The dipole moment μ_z of oxygen difluoride from density matrices under an energy cap

Oxygen difluoride, OF₂, lies in the yz plane, with z pointing from O along the bisector of its two equal bonds. It has O–F = 1.40 Å and ∠FOF = 104°. Ĥ is the Coulomb Hamiltonian of 12 electrons (14 more are frozen) in 8 orbitals: 5a₁² 3b₂² 1a₂² 4b₂² 6a₁² 2b₁² of Hartree–Fock (RHF) in cc-pVDZ, and the 2 virtual combinations closest to the STO-3G space. Its rounded integrals define a finite-basis problem, not the continuum one. Energies are in mEh, with totals counted from E(RHF) = −273.464 Eh. The Fock levels are 5a₁ −801 (74% on F), 3b₂ −799 (69% on F), 1a₂ −721 (100% on F), 4b₂ −677 (96% on F), 6a₁ −649 (65% on F), 2b₁ −578 (60% on O), 7a₁ 188 (51% on F) and 5b₂ 235 (59% on O). Percentages are uncertified weights of orbitals on sets of like atoms and, below, of vectors in excitations i → a of the RHF determinant (only the largest are listed).

ψ is the lowest of 100 ¹A₁ states (in C₂v), and A is the dipole moment μ_z, Σqz over all charges q, about the centre of nuclear charge (in D). Operators are projected on these states. Enclose ⟨A⟩ in ψ by semidefinite programs over the 334 elements of the one- and two-electron density matrices, given the electron number N, the spin S and an upper bound U on the energy. Bounds are rounded outwards. Widths are taken from the printed bounds; other table entries, intermediate steps and diagnostics use unrounded values.

The one-electron matrix of A has the rounded eigenvalues −1.53, −1.25, −1.24, −1.2, −0.86, 1.24, 2.79, 2.97, and the frozen electrons add 1.50. Filling the unrounded ones from either end with 6 pairs gives A₋ = −8.2 ≤ A ≤ A₊ = 9. Shell by shell, RHF gives 1.501 (frozen electrons) − 2×0.010 (5a₁) − 2×0.346 (3b₂) − 2×1.251 (1a₂) − 2×1.017 (4b₂) + 2×0.426 (6a₁) + 2×1.238 (2b₁) ≈ −0.42. Every state has ⟨O†O⟩ ≥ 0 for O ~ aa (D), a†a† (Q) and a†a (G), and ⟨O†O + OO†⟩ ≥ 0 for aaa (T1) and a†aa (T2). For O ~ a†a that keep its spin and spatial symmetry, the eigenstate ψ also obeys 6 Brillouin equations ⟨[Ĥ, O]⟩ = 0 (B) and, being the lowest, stability, ⟨[O†, [Ĥ, O]]⟩ ≥ 0 (St). So ⟨A⟩ lies between the extremes of A over all density matrices that pass these tests and have ⟨Ĥ⟩ ≤ U; no gap is needed. With U = −103.36, from full CI, verified dual solutions give these intervals, whose widths are in units of 0.0858, the distance from RHF's −0.4187 to the uncertified true −0.3329:
conditions | largest block | seconds | energy ≥ | ⟨A⟩ | width
D and occupations ≤ 2 | 14 | 0.40 | −13076 | [−8.2, 9.0] | 200
DQ | 14 | 0.67 | −244 | [−2.1, 3.5] | 65
DQG | 20 | 1.5 | −106.2 | [−0.66, 0.03] | 8.0
DQG + B | 20 | 1.4 | −106.2 | [−0.40, −0.23] | 2.0
DQG + T1 + T2 | 144 | 35 | −103.52 | [−0.41, −0.25] | 1.9
DQG + T1 + T2 + B | 144 | 45 | −103.52 | [−0.347, −0.316] | 0.36

B removes 75% of the DQG width. It cannot raise the energy bound, since the relaxed set is closed under orbital rotations. T1 and T2 take the distance from that bound to U from 2.84 to 0.16, for which a square-root law predicts a width of 0.69×√(0.16/2.84) ≈ 0.16; it is 0.16. Keeping occupations between 0 and 2, DQG + B gives [−0.41, −0.20] without D, [−0.61, 0.27] without Q and [−0.7, 2.9] without G.

On states of this N and S, with the squares O†O sorted by O's spin, the DQG certificates read, with rounded multipliers, A + 0.66 ⪰ 0.0605(U − Ĥ) + squares, whose mean in ψ includes 72% from singlet G, 8.8% from singlet Q and 7.9% from triplet Q; and 0.03 − A ⪰ 0.0601(U − Ĥ) + squares, whose mean in ψ includes 70% from singlet G, 11% from singlet Q and 6.9% from triplet Q. DQG's extreme one-electron density matrices (uncertified) differ most in:
element | of A | at the minimum | in ψ | at the maximum
3b₂–5b₂ | 1.87 | 0.020 | 0.053 | 0.095
6a₁–7a₁ | 1.32 | −0.097 | −0.059 | −0.028
5a₁–7a₁ | 1.29 | −0.022 | 0.005 | 0.038
4b₂–5b₂ | 0.68 | −0.040 | −0.021 | −0.012
The minimum has |⟨[Ĥ, O]⟩| = 120 for the rotation of 3b₂ into 5b₂, and a violated doublet T2 condition, led by a†(7a₁) a(5b₂) a(6a₁). The maximum has |⟨[Ĥ, O]⟩| = 120 for the rotation of 3b₂ into 5b₂, and a violated doublet T2 condition, led by a†(6a₁) a(3b₂) a(7a₁).

Looser caps give these intervals, beside the extremes over genuine states under the same cap:
cap U | all ¹A₁ states (uncertified) | DQG | DQG + B | DQG + B + St
none | – | [−8.2, 9.0] | [−5.5, 8.7] | [−2.4, 6.4]
0 (RHF) | [−2.4, 1.7] | [−2.5, 1.8] | [−0.9, 0.5] | [−0.9, 0.5]
−98.4 (CISD) | [−0.78, 0.12] | [−0.9, 0.3] | [−0.44, −0.16] | [−0.44, −0.16]
−103.36 (full CI) | [−0.345, −0.321] | [−0.66, 0.03] | [−0.40, −0.23] | [−0.40, −0.23]

Under the RHF and CISD caps, DQG + B gives a narrower interval than perfect knowledge of which density matrices belong to states would. With no cap, B and St leave 51% of DQG's interval, and B alone 83%. The RHF value, −0.4187, is first excluded by DQG + B, and DQG + T1 + T2 + B proves that correlation in this space raises ⟨A⟩ by 0.071 to 0.103 D. ⟨A⟩ is negative, as DQG + B is the first to prove.